Density-matrix bounds for CI as its bond stretches, (11e, 8o)

The bond length is set to r = 1.7, 2.04, 2.4, 3, 3.5, 4.1 and 5.1 Å. At each point H is the Coulomb Hamiltonian of 11 electrons in the 8 natural orbitals of a ²B₂ CASSCF/def2-SVP (core potential on I) solution, with 10 inner orbitals (5 a₁, 1 a₂, 2 b₁, 2 b₂) kept full. This finite model is defined by its integrals in double precision, and its lower bounds say nothing about the continuum.

Orbitals at 2.04 Å (C2v labels; main atomic weights):
1 (a₁): I 5sσ
2 (b₂): I 5pπ
3 (a₁): σ; C 2s 59%, I 5p 35%
4 (b₁): π; I 5p 86%, C 2p 13%
5 (a₁): mixed σ; C 2p 41%, C 2s 32%
6 (b₂): C 2pπ
7 (b₁): π*; C 2p 87%, I 5p 12%
8 (a₁): σ*; C 2p 49%, I 5p 36%

E(r) is H's lowest doublet eigenvalue, in millihartree (mEh) from −334.316 hartree. The correlation energy will mean its depth below Φ, the high-spin determinant of these orbitals with most weight in that state. How do the lower bounds hold up along this path, and what do they prove about its shape?

Energy bounds are rounded outwards (lower ones down, upper ones up). The gaps and percentages that follow come from the printed numbers, and are rounded up where marked ≤.

⟨H⟩ is linear in the one- and two-electron density matrices (the moments), so its minimum under conditions that every state obeys is a lower bound, here certified in interval arithmetic. The minimizing moments are called the optimum. With annihilators a, occupations n = a†a and their total N, ⟨B†B⟩ ≥ 0 for any linear combination B of monomials aa (D), a†a† (Q) or a†a (G). For aaa (T1) or a†aa (T2), the three-electron terms cancel in ⟨B†B + BB†⟩ ≥ 0. With S_z = S = 1/2, the sum rules are ⟨X(N↑ − 6)⟩ = ⟨X(N↓ − 5)⟩ = ⟨XS₊⟩ = 0 for X = 1 or a†a.

Full CI gives the trial state Ψ (²B₂), which is numerically exact, so the gaps below are the lower bounds' own slack.
r | natural occupations | weight of Φ | correlation energy | E ≤
1.7 Å | 2.00 1.99 1.98 1.97 1.96 1.01 0.07 0.03 | 0.94 | 59.1 | 9.153
2.04 Å | 2.00 1.99 1.97 1.96 1.93 1.01 0.08 0.06 | 0.92 | 64.1 | −64.498
2.4 Å | 2.00 1.99 1.96 1.95 1.88 1.01 0.12 0.09 | 0.89 | 72.3 | −51.846
3 Å | 2.00 2.00 1.95 1.92 1.66 1.00 0.35 0.13 | 0.73 | 97.0 | −11.923
3.5 Å | 2.00 2.00 1.95 1.95 1.36 1.00 0.65 0.10 | 0.55 | 130 | 3.426
4.1 Å | 2.00 2.00 2.00 1.95 1.14 1.00 0.86 0.05 | 0.44 | 178 | 8.001
5.1 Å | 2.00 2.00 2.00 1.95 1.03 1.00 0.97 0.05 | 0.38 | 217 | 9.191
At 3.5 Å, 4.1 Å and 5.1 Å, Φ is a poor reference. It may lie well above the Hartree–Fock determinant, which would make the relative gaps there look smaller.

Lower bounds, with each gap as a share of the correlation energy:
r | DQ | DQG | DQG+T1 | DQG+T1+T2
1.7 Å | −190.8 (338%) | 3.89 (8.9%) | 5.52 (6.1%) | 8.884 (0.46%)
2.04 Å | −270 (321%) | −69.92 (8.5%) | −68.16 (5.7%) | −64.836 (0.53%)
2.4 Å | −262 (291%) | −57.43 (7.7%) | −55.65 (5.3%) | −52.110 (0.37%)
3 Å | −250 (245%) | −18.46 (6.7%) | −16.47 (4.7%) | −12.041 (0.12%)
3.5 Å | −269 (210%) | −3.09 (5.0%) | −0.54 (3.1%) | 3.391 (0.027%)
4.1 Å | −284 (164%) | 2.10 (3.3%) | 6.019 (1.1%) | 7.996 (0.0028%)
5.1 Å | −311 (148%) | 3.40 (2.7%) | 7.553 (0.75%) | 9.189 (≤ 0.00093%)
mean seconds | 0.5 | 0.8 | 1.6 | 10

Next is the DQG optimum, uncertified. An eigenvalue is the least value of a condition's mean square over B with coefficients of norm 1 (– if above −10⁻⁵). At 3 Å, 3.5 Å, 4.1 Å and 5.1 Å another doublet is so close that the optimum may resemble a mixture of states.
r | DQG gap | largest difference from Ψ's occupations | T1 eigenvalue | T2 eigenvalue | gap closed by T1
1.7 Å | 5.263 | 0.015 | −0.0069 | −0.012 | 31%
2.04 Å | 5.422 | 0.020 | −0.0082 | −0.012 | 32%
2.4 Å | 5.584 | 0.036 | −0.010 | −0.015 | 32%
3 Å | 6.537 | 0.084 | −0.018 | −0.032 | 30%
3.5 Å | 6.516 | 0.080 | −0.023 | −0.033 | 39%
4.1 Å | 5.901 | 0.046 | −0.027 | −0.036 | 66%
5.1 Å | 5.791 | 0.043 | −0.028 | −0.036 | 72%

At 2.04 Å, Ψ has the leading weights |22222100⟩ 0.924, |22211111⟩ 0.014, |22220120⟩ 0.011 (digits are occupations of that point's natural orbitals, in order). The DQG optimum violates T2, for example on orbitals 4 [π], 6 [C 2pπ] and 7 [π*]. For B = a†₆↑a₇↓a₄↓ (braces are anticommutators), {B†, B} = n₄↓(1−n₆↑)n₇↓ + (1−n₄↓)n₆↑(1−n₇↓) = n₆↑ − n₄↓n₆↑ + n₄↓n₇↓ − n₆↑n₇↓ has the mean 0.001 in Ψ, but −0.003 in that optimum. Alone, this inequality gives E ≥ −69.88, closing 0.7% of the gap.

That optimum also violates T1, for example on orbitals 3 [σ], 4 [π], 5 [mixed σ], 7 [π*] and 8 [σ*]. Take B₁ = a₈↑a₄↓a₃↑ and B₂ = a₇↓a₅↑a₃↑.
rounded mean of | Ψ | DQG
{B₁†, B₁} = n₃↑n₄↓n₈↑ + (1−n₃↑)(1−n₄↓)(1−n₈↑) = 1 − n₃↑ − n₄↓ − n₈↑ + n₃↑n₄↓ + n₃↑n₈↑ + n₄↓n₈↑ | 0.0186 | 0.0142
{B₂†, B₂} = n₃↑n₅↑n₇↓ + (1−n₃↑)(1−n₅↑)(1−n₇↓) | 0.0092 | 0.0063
{B₁†, B₂} = [n₃↑ + (1−n₃↑)]a†₄↓a†₈↑a₇↓a₅↑ = a†₄↓a†₈↑a₇↓a₅↑ | 0.0108 | 0.0109
In the last column the cross term's size exceeds the Cauchy–Schwarz limit √(0.0142×0.0063) = 0.0095. For B = B₁ − 2B₂, ⟨B†B + BB†⟩ = 0.0142 + 4×0.0063 − 4×0.0109 = −0.0042, against 0.0122 in Ψ. Alone, this 2×2 block gains next to nothing.

At 3 Å, where the DQG gap is largest in mEh, Ψ has the leading weights |22222100⟩ 0.731, |22220120⟩ 0.099, |22221110⟩ 0.063. The DQG optimum violates T2, for example on orbitals 3 [C 2sσ], 5 [σ], 7 [σ*] and 8 [C 2pπ]. Take B₁ = a†₇↓a₈↓a₃↑ and B₂ = a†₅↓a₈↓a₃↑.
rounded mean of | Ψ | DQG
{B₁†, B₁} = n₃↑(1−n₇↓)n₈↓ + (1−n₃↑)n₇↓(1−n₈↓) = n₇↓ − n₃↑n₇↓ + n₃↑n₈↓ − n₇↓n₈↓ | 0.016 | 0.022
{B₂†, B₂} = n₃↑(1−n₅↓)n₈↓ + (1−n₃↑)n₅↓(1−n₈↓) | 0.014 | −0.003
{B₁†, B₂} = −[n₃↑n₈↓ − (1−n₃↑)(1−n₈↓)]a†₅↓a₇↓ = (1 − n₃↑ − n₈↓)a†₅↓a₇↓ | −0.010 | −0.018
The last column's −0.003 for B₂ is already impossible, and the cross term makes it worse. For B = B₁ + B₂, ⟨B†B + BB†⟩ = 0.022 − 0.003 − 2×0.018 = −0.017, against 0.010 in Ψ. Alone, this 2×2 block gives E ≥ −18.32, closing 2.1% of the gap.

That optimum also violates T1, for example on orbitals 5 [σ], 6 [C 2pπ] and 7 [σ*]. For B = a₇↓a₆↓a₅↓, {B†, B} = n₅↓n₆↓n₇↓ + (1−n₅↓)(1−n₆↓)(1−n₇↓) = 1 − n₅↓ − n₆↓ − n₇↓ + n₅↓n₆↓ + n₅↓n₇↓ + n₆↓n₇↓ has the mean 0.001 in Ψ, but −0.005 in that optimum. Alone, this inequality gives E ≥ −18.43, closing 0.5% of the gap.

At 5.1 Å, Ψ has the leading weights |22222100⟩ 0.381, |22220120⟩ 0.352, |22221110⟩ 0.243. The DQG optimum violates T1, for example on orbitals 4 [C 2sσ], 5 [σ], 7 [σ*] and 8 [C 2pπ]. Take B₁ = a₈↓a₅↑a₄↑ and B₂ = a₈↓a₇↑a₄↑.
rounded mean of | Ψ | DQG
{B₁†, B₁} = n₄↑n₅↑n₈↓ + (1−n₄↑)(1−n₅↑)(1−n₈↓) = 1 − n₄↑ − n₅↑ − n₈↓ + n₄↑n₅↑ + n₄↑n₈↓ + n₅↑n₈↓ | 0.000 | −0.004
{B₂†, B₂} = n₄↑n₇↑n₈↓ + (1−n₄↑)(1−n₇↑)(1−n₈↓) | 0.000 | −0.005
{B₁†, B₂} = [n₄↑n₈↓ − (1−n₄↑)(1−n₈↓)]a†₅↑a₇↑ = −(1 − n₄↑ − n₈↓)a†₅↑a₇↑ | 0.000 | 0.016
The last column's −0.005 for B₂ is already impossible, and the cross term makes it worse. For B = B₁ − B₂, ⟨B†B + BB†⟩ = −0.004 − 0.005 − 2×0.016 = −0.041, against 0.000 in Ψ. Alone, this 2×2 block, the better of two tried, gives E ≥ 3.93, closing 9.2% of the gap.

One point's lower bound and another's upper bound enclose E(5.1 Å) − E(2.04 Å), which the trial energies put at 73.689.
conditions | at least | at most | width over that
DQG | 3.40 − (−64.498) = 67.898 | 9.191 − (−69.92) = 79.111 | 15%
DQG+T1 | 7.553 − (−64.498) = 72.051 | 9.191 − (−68.16) = 77.351 | 7.2%
DQG+T1+T2 | 9.189 − (−64.498) = 73.687 | 9.191 − (−64.836) = 74.027 | 0.46%
DQG proves that 2.04 Å is the lowest of these points in this orbital space, whereas DQ cannot rule out 1.7 Å, 2.4 Å, 3 Å, 3.5 Å, 4.1 Å or 5.1 Å.